Lowest energy at 3/2 flux quanta per cell in a rectangular lattice with plane group pg

A spinless charge in the infinite plane has H = (−i∇ − A)² + V, with

V = −0.2 C₁ − 0.2 C₂ − 0.1 C₃
C₁ = sin x sin y
C₂ = sin x cos y
C₃ = sin 2x sin y

The coordinates are the phases bᵢ·r of the cell's reciprocal basis, so ∇² = ∂x² + 1.5∂y², with energies in units of ħ²b₁²/2m. Reciprocal vectors G = (h, j) have integer entries, and |G|² = h² + 1.5j². Lengths are in units of 1/b₁. The field B = curl A is uniform, and B times the cell's area is 2π × 3/2. Bound the bottom E₀ of the spectrum.

Bounds are rounded outwards (lower ones down, upper ones up) unless marked ≈, and the factors exp(−X/2) and √(1 − exp(−X)) below are rounded up. Percentages come from the printed numbers.

The cell's area is 4π²/√1.5, so B ≈ 0.2923863005, and without V the Landau levels are (2n + 1)B. Term by term V ≥ −(0.2×1 + 0.2×1 + 0.1×1) = −0.5, and subdividing the cell proves V ≥ v = −0.316. Hence E₀ ≥ B + v ≥ −0.0237. By the diamagnetic inequality, E₀ is also at least its value with no field, which plane waves put above −0.0085. To mix the two, let K = (−i∇ − A)² ≥ B and write H = 0.8K + (0.2K + V). The bracket is at least the bottom of −0.2∇² + V, which plane waves put above −0.0414. So E₀ ≥ 0.8B − 0.0414 ≥ 0.1925, better than either.

Let P project on the lowest Landau level. It turns a wave exp(iG·r) into exp(−X/2) times a unitary, with X = |G|²/2B. These are the waves of V and V²:

wave | G² | sum of coefficients' sizes ≤ | X | exp(−X/2) ≤
C₁ | 2.5 | 1 | 4.28 | 0.118
C₂ | 2.5 | 1 | 4.28 | 0.118
C₃ | 5.5 | 1 | 9.41 | 0.010
C₄ = cos x | 1 | 1 | 1.71 | 0.426
C₅ = cos 2x | 4 | 1 | 6.84 | 0.033
C₆ = cos 2y | 6 | 1 | 10.3 | 0.006
C₇ = sin 2y | 6 | 1 | 10.3 | 0.006
C₈ = cos x cos 2y | 7 | 1 | 12.0 | 0.003
C₉ = cos x sin 2y | 7 | 1 | 12.0 | 0.003
C₁₀ = cos 3x | 9 | 1 | 15.4 | 0.001
C₁₂ = cos 2x sin 2y | 10 | 1 | 17.1 | 0.001
C₁₃ = cos 3x cos 2y | 15 | 1 | 25.7 | 0.001
C₁₄ = cos 3x sin 2y | 15 | 1 | 25.7 | 0.001
C₁₅ = cos 4x | 16 | 1 | 27.4 | 0.001
C₁₆ = cos 4x cos 2y | 22 | 1 | 37.6 | 0.001

So ‖PVP‖ ≤ 0.2×0.118 + 0.2×0.118 + 0.1×0.01 = 0.0482. Each wave leaks out of the level with amplitude √(1 − exp(−X)), so the squared coupling to higher levels is at most (0.2×0.994 + 0.2×0.994 + 0.1×1)² ≤ 0.2477. It's also at most ‖PV²P‖, and
V² = 0.0225 + 0.01 C₄ − 0.02 C₅ − 0.0025 C₆ + 0.02 C₇ − 0.01 C₈ + 0.01 C₉ − 0.01 C₁₀ − 0.02 C₁₂ + 0.01 C₁₃ − 0.01 C₁₄ − 0.0025 C₁₅ + 0.0025 C₁₆
makes that at most 0.0225 + 0.01×0.426 + 0.02×0.033 + 0.0025×0.006 + 0.02×0.006 + 0.01×0.003 + 0.01×0.003 + 0.01×0.001 + 0.02×0.001 + 0.01×0.001 + 0.01×0.001 + 0.0025×0.001 + 0.0025×0.001 ≤ 0.0277. The two blocks of H are at least B − 0.0482 ≥ 0.24418 and 3B + v ≥ 0.56115. The 2×2 matrix with that diagonal and squared coupling 0.0277 gives E₀ ≥ 0.1728, which is no improvement. From above, the level's Gaussian state damps each wave by exp(−X). Centred at (1/2, 1/6)π, where C₁ ≈ 0.50, C₂ ≈ 0.87 and C₃ ≈ 0, it gives E₀ ≤ 0.2886.

The unitaries for (1, 0) and (0, 1) commute up to exp(±2πi × 2/3), so they reduce to 3×3 clock and shift matrices, times phases exp(iθ₁) and exp(iθ₂). Now let P keep N levels. At each θ, Ritz's method gives an upper bound. Any E < (2N + 1)B + v is a lower one if no eigenvalue falls below it on subtracting [PV²P − (PVP)²]/[(2N + 1)B + v − E] (Schur). The best state's energy is stationary in θ, so a grid of half-spacing δ misses it by at most ½Σ|V(G)|(|h| + |j|)²δ² ≈ 1.02δ², an allowance that the lower bounds include.

N | (2N + 1)B + v | E₀ ≥ | E₀ ≤ | width/(B − E₀) | allowance for θ | time
1 | 0.56 | 0.2052 | 0.2696 | 197% | 0.00038 | 1.2 s
2 | 1.15 | 0.2445 | 0.2683 | 73% | 0.00038 | 1.4 s
4 | 2.32 | 0.2568 | 0.2653 | 26% | 4.2×10⁻⁵ | 3.0 s
8 | 4.65 | 0.25953 | 0.26035 | 2.5% | 4.7×10⁻⁶ | 4.9 s
20 | 11.67 | 0.2596930 | 0.2596990 | 0.018% | 4.7×10⁻⁶ | 14 s

So 0.2596930 ≤ E₀ ≤ 0.2596990, and the lattice lowers the energy by between 0.0326873 and 0.0326934. The lowest level's upper bound alone finds 70% of the proved 0.0326873. At other fields:

flux quanta | B | E₀ | B − E₀
0 | 0 | [−0.0085, −0.0084] | [0.0084, 0.0085]
1 | 0.19492 | [0.1704, 0.1740] | [0.0209, 0.0246]
3/2 | 0.2923863005 | [0.2596930, 0.2596990] | [0.0326873, 0.0326934]
4 | 0.779697 | [0.6840, 0.6841] | [0.0955, 0.0957]